BH⁵⁺ at a bond length of 0.8, 5fπ state: a lower bound for an excited state, by cutting at its nodes

An electron moves around two fixed nuclei on the z axis: A, of charge 5, at z = −0.4, and B, of charge 1, at z = 0.4. The boron nucleus is A, not B. The electron's distances are a from A and b from B. In atomic units, without the constant Coulomb energy between A and B,
  H = −∇²/2 + V, with V = −5/a − 1/b.
Use the prolate spheroidal coordinates λ = 5(a + b)/4 and μ = 5(a − b)/4, and let p = λ² − μ², so that λ ≥ 1, −1 ≤ μ ≤ 1 and V = 10μ/p − 15λ/p. The eigenfunctions with angular momentum 1 about the axis can be taken to be (x + iy) times a function of λ times a function of μ. E is the energy of the one with one node in λ and two nodes in μ, named here by its united-atom limit. Numerically, E ≈ −0.724318 (computed). The task is to prove E ≥ −0.727 without a basis set.

With the factor x + iy taken out, 0.32p(H + 0.727) acts as the sum of
  L = −(λ² − 1)∂²/∂λ² − 4λ∂/∂λ + 0.23264λ² − 4.8λ and
  M = −(1 − μ²)∂²/∂μ² + 4μ∂/∂μ + 3.2μ − 0.23264μ².
Let F be L's eigenvalue with one node, and G be M's with two nodes. If −0.727 is replaced by a higher energy, F + G falls, because p > 0, and it vanishes at E. So the claim is that F + G ≥ 0. Numerically F ≈ −9.9130 and G ≈ 9.9764, so the two lower bounds can afford to lose 0.0634 between them.

To bound an eigenvalue with n nodes, cut the range at any n points. Vanishing there is n conditions, so by the min–max principle the eigenvalue is at least the lowest of the pieces' own lowest eigenvalues, for functions that vanish at the cuts. Nothing is lost if the cuts are at the true nodes. By Barta's inequality, a piece's lowest eigenvalue is at least the infimum of w = Lφ/φ, or Mφ/φ, for any smooth φ that is positive inside it. Take φ to be exp(−S) times a factor that vanishes at the cuts, with separate coefficients in S on each piece. Each round works on one variable, and first tries moving its cuts, if any are free to move. If there are none, or that wins back too little of the loss, it adds a term instead. The terms to try are drawn at random from a short list, with some constants sized from the computed mean of λ on its outermost piece. They are judged by the total over the pieces, since moving the cuts can share out a gain. Optimized values are only computed. The losses come from the printed numbers, as does the final percentage, which is rounded up.

A hydrogen-like 5f orbital with this energy has its radial node at r ≈ 3.32. At that distance from the axis in the midplane, λ = √(1 + 6.25r²), so first cut at λ = 8.4.
On 1 ≤ λ ≤ 8.4, with φ = (8.4 − λ) exp(−αλ),
  w = −α²(λ² − 1) + (4α − 4.8)λ + 0.23264λ² − 2α(λ² − 1)/(8.4 − λ) + 4λ/(8.4 − λ).
The best choice is α ≈ 0.096, for which inf w ≈ −11.98.
On λ ≥ 8.4, with φ = (λ − 8.4) exp(−αλ),
  w = −α²(λ² − 1) + (4α − 4.8)λ + 0.23264λ² + 2α(λ² − 1)/(λ − 8.4) − 4λ/(λ − 8.4).
The best choice is α ≈ 0.337, for which inf w ≈ −11.43.

First cut μ at the nodes of the united atom's spherical harmonic, μ = −0.45 and 0.45. With only μ in S, some piece has no bound (computed), so include μ² too.
On −1 ≤ μ ≤ −0.45, with φ = (−0.45 − μ) exp(−αμ − βμ²),
  w = 2β(1 − μ²) + (3.2 − 4α)μ − (8β + 0.23264)μ² − 2α(1 − μ²)/(−0.45 − μ) − 4μ/(−0.45 − μ) − 4βμ(1 − μ²)/(−0.45 − μ) − (1 − μ²)(α + 2βμ)².
The best choice is α ≈ 1.22 and β ≈ 0.176, for which inf w ≈ 7.30.
On −0.45 ≤ μ ≤ 0.45, with φ = (0.45 + μ)(0.45 − μ) exp(−αμ − βμ²),
  w = 2β(1 − μ²) + (3.2 − 4α)μ − (8β + 0.23264)μ² − (10μ² − 2)/((0.45 + μ)(0.45 − μ)) − 4αμ(1 − μ²)/((0.45 + μ)(0.45 − μ)) − 8βμ²(1 − μ²)/((0.45 + μ)(0.45 − μ)) − (1 − μ²)(α + 2βμ)².
The best choice is α ≈ 0.091 and β ≈ −0.121, for which inf w ≈ 9.58.
On 0.45 ≤ μ ≤ 1, with φ = (μ − 0.45) exp(−αμ − βμ²),
  w = 2β(1 − μ²) + (3.2 − 4α)μ − (8β + 0.23264)μ² + 2α(1 − μ²)/(μ − 0.45) + 4μ/(μ − 0.45) + 4βμ(1 − μ²)/(μ − 0.45) − (1 − μ²)(α + 2βμ)².
The best choice is α ≈ −1.31 and β ≈ 0.382, for which inf w ≈ 12.42.

Round 1. The bounds lose 2.1 on F and 2.7 on G, so work on G. The lowest piece is −1 ≤ μ ≤ −0.45. A piece's level rises as it shrinks, so adjust the cuts numerically, towards equal bounds. Rounded, the new cuts are at μ = −0.5442 and 0.333, and inf w on the pieces is 9.936, 9.933 and 9.936.

Round 2. The bounds lose 2.1 on F and 0.043 on G, so work on F. An attempt to move the cut gains little. The piece whose bound is furthest below its own computed level is λ ≥ 8.4, where the best S is about 0.34λ, for which w is 32.3, −8.3, −11.3, 5.0 and 104.4 at λ = 8.7, 10.7, 14.6, 24.4 and 43.6. Try another term in S:
  term | inf w on each piece
  1/(1 + λ) | −10.43, −9.79
  1/(20 + λ) | −10.74, −9.96
  ln(20 + λ) | −10.82, −10.64
Keep 1/(1 + λ), which has the highest total, so that S = αλ + β/(1 + λ).

Round 3. The bounds lose 0.52 on F and 0.043 on G, so work on F. The lowest piece is 1 ≤ λ ≤ 8.4. A piece's level rises as it shrinks, so adjust the cut numerically, towards equal bounds. Rounded, the new cut is at λ = 8.26, and inf w on the pieces is −10.23 and −10.25.

Round 4. The bounds lose 0.34 on F and 0.043 on G, so work on F. An attempt to move the cut gains little. The piece whose bound is furthest below its own computed level is λ ≥ 8.26, where the best S is about 0.39851λ + 13.1/(1 + λ), for which w is −9.04, −9.66, −10.25, −4.09 and 46.83 at λ = 8.6, 10.6, 14.5, 24.3 and 43.5. Try another term in S:
  term | inf w on each piece
  1/(20 + λ) | −9.964, −9.855
  ln(1 + λ) | −9.958, −9.844
  λ³ | −10.046, −10.251
  1/λ | −10.027, −9.889
On the unbounded piece, λ² or λ³ would send w to −∞, so neither is ever used there, and the last entry in such a row is just the old bound.
Keep ln(1 + λ), which has the highest total, so that S = αλ + β/(1 + λ) + γ ln(1 + λ).

Round 5. The bounds lose 0.045 on F and 0.043 on G, so work on F. The lowest piece is 1 ≤ λ ≤ 8.26. A piece's level rises as it shrinks, so adjust the cut numerically, towards equal bounds. Rounded, the new cut is at λ = 8.234, and inf w on the pieces is −9.9228 and −9.9212.

The bounds are now about −9.9228 and 9.9334, whose sum is safely positive. So it is enough to prove F ≥ −9.93 and G ≥ 9.93. On each piece, try subsets of the terms, and keep the fewest that leave room for rounding. Round their coefficients one at a time, optimizing the rest again. With these rounded coefficients, each piece's inequality is one for a polynomial on an interval, and is proved by Bernstein subdivision:
  1 ≤ λ ≤ 8.234: φ = (8.234 − λ) exp(−S) with S = 0.464λ + 3/(1 + λ) − 1.7 ln(1 + λ) gives w ≥ −9.93
  λ ≥ 8.234: φ = (λ − 8.234) exp(−S) with S = 0.4816λ + 2/(1 + λ) − 1.95 ln(1 + λ) gives w ≥ −9.93
  −1 ≤ μ ≤ −0.5442: φ = (−0.5442 − μ) exp(−S) with S = 1.81μ + 0.33μ² gives w ≥ 9.93
  −0.5442 ≤ μ ≤ 0.333: φ = (0.5442 + μ)(0.333 − μ) exp(−S) with S = 0.3969μ − 0.009μ² gives w ≥ 9.93
  0.333 ≤ μ ≤ 1: φ = (μ − 0.333) exp(−S) with S = −0.763μ + 0.26μ² gives w ≥ 9.93
Hence F + G ≥ 0, and E ≥ −0.727, which is within 0.38% of the computed E.